Temple and Schur bounds for Cu₃Ni as a butterfly

Sites 1, 2, 3 are Cu²⁺ (s = 1/2); site 4 is Ni²⁺ (s = 1). H = Σ J Sᵢ·Sⱼ over 5 bonds (model values, cm⁻¹):
J = 50 on 1–4
J = 44 on 2–4
J = 10 on 1–2
J = −10 on 1–3
J = −8 on 2–3
Bound E(S), the lowest energy of total spin S, and find the ground state's spin.

Bounds are rounded outwards (lower ones down, upper ones up), and the squared elements w and the terms of Schur's sum are rounded up. Errors and differences come from the printed numbers.

With S(…) summing spins, H is H₀ = 10 S₁·S₂ + 44 S(1,2)·S₄ − 8 S(1,2,4)·S₃ plus V = −2 S₁·S₃ + 6 S₁·S₄ + 8 S₃·S₄. If S(1,2) and S(1,2,4) have spins a and b, H₀ has Kambe's levels ε = −17 a(a+1) + 26 b(b+1) − 4 S(S+1) − 48.5. Piece by piece,
  6 S₄·S(1,3) ≥ −6×1×(1 + 1) = −12
  −2 S₁·S₃ ≥ −2×(1/2)×(1/2) = −0.5
  2 S₃·S₄ ≥ −2×(1/2)×(1 + 1) = −2
Pairs in several pieces get their full J: 6 + 2 = 8 on 3–4. So V ≥ −12 − 0.5 − 2 = −14.5.

By Weyl, a sector's nth level is at least its nth ε − 14.5; ρ is this bound for n = 2. Its first Kambe state has ⟨H⟩ = η ≥ E, where each bond of V adds J × projection factors × the dot product of the groups it joins. V's squared elements w to other states follow from 6j symbols, and only nonzero ones are listed. Temple gives E ≥ η − Σw/(ρ − η) if η < ρ. The Schur complement gives E ≥ L if L < ρ and Σ w/(ε − 14.5 − L) ≤ η − L.

S = 1/2, 3 multiplets: (a, b) = (1, 0) at ε = −85.5, (1, 1) at −33.5, (0, 1) at 0.5.
  η = −85.5 + 0 + 6×(1/2)×(−2) + 0 = −91.5, and ρ = −48.
  To (1, 1) at −33.5: w = (−2 − 2×8)²×1/8 = 40.5
  To (0, 1) at 0.5: w = 2²×1/16 = 0.25
  Temple: E ≥ −91.5 − 40.75/43.5 ≥ −92.437.
  Schur: L = −92.416 works, as 40.5/44.416 + 0.25/78.416 ≤ 0.91184 + 0.00319 = 0.91503 ≤ 0.916.

S = 3/2, 3 multiplets: (a, b) = (1, 1) at ε = −45.5, (0, 1) at −11.5, (1, 2) at 58.5.
  η = −45.5 − 2×(1/4)×(1/2) + 6×(1/2)×(−1) + 8×(1/2)×(1/2) = −46.75, and ρ = −26.
  To (0, 1) at −11.5: w = (−2 + 4×6)²×1/32 = 15.125
  To (1, 2) at 58.5: w = (−2 − 2×8)²×5/64 < 25.32
  Temple: E ≥ −46.75 − 40.445/20.75 ≥ −48.700.
  Schur: L = −47.723 works, as 15.125/21.723 + 25.32/91.723 ≤ 0.6963 + 0.2761 = 0.9724 ≤ 0.973.

Diagonalization certifies −92.27488 ≤ E(1/2) ≤ −92.27487. Errors from that upper end, relative to η − E ≈ −91.5 + 92.27487 = 0.77487, with Schur and Ritz keeping the lowest Kambe states exactly:
  Weyl: ≥ −100 (997%)
  Temple: ≥ −92.437 (21%)
  1 state: ≥ −92.416 (18%), ≤ −91.5 (100%)
  2 states: ≥ −92.27489 (<0.01%), ≤ −92.27475 (0.015%)
Second-order perturbation theory, −91.5 − 40.5/52 − 0.25/86 ≈ −92.2818, is too low by 0.89% of η − E.

For other spins Weyl gives E(5/2) ≥ 24 from (1, 2). So S = 1/2 is lowest, by between −47.723 + 92.27487 = 44.55187 and −46.75 + 92.27488 = 45.52488 cm⁻¹.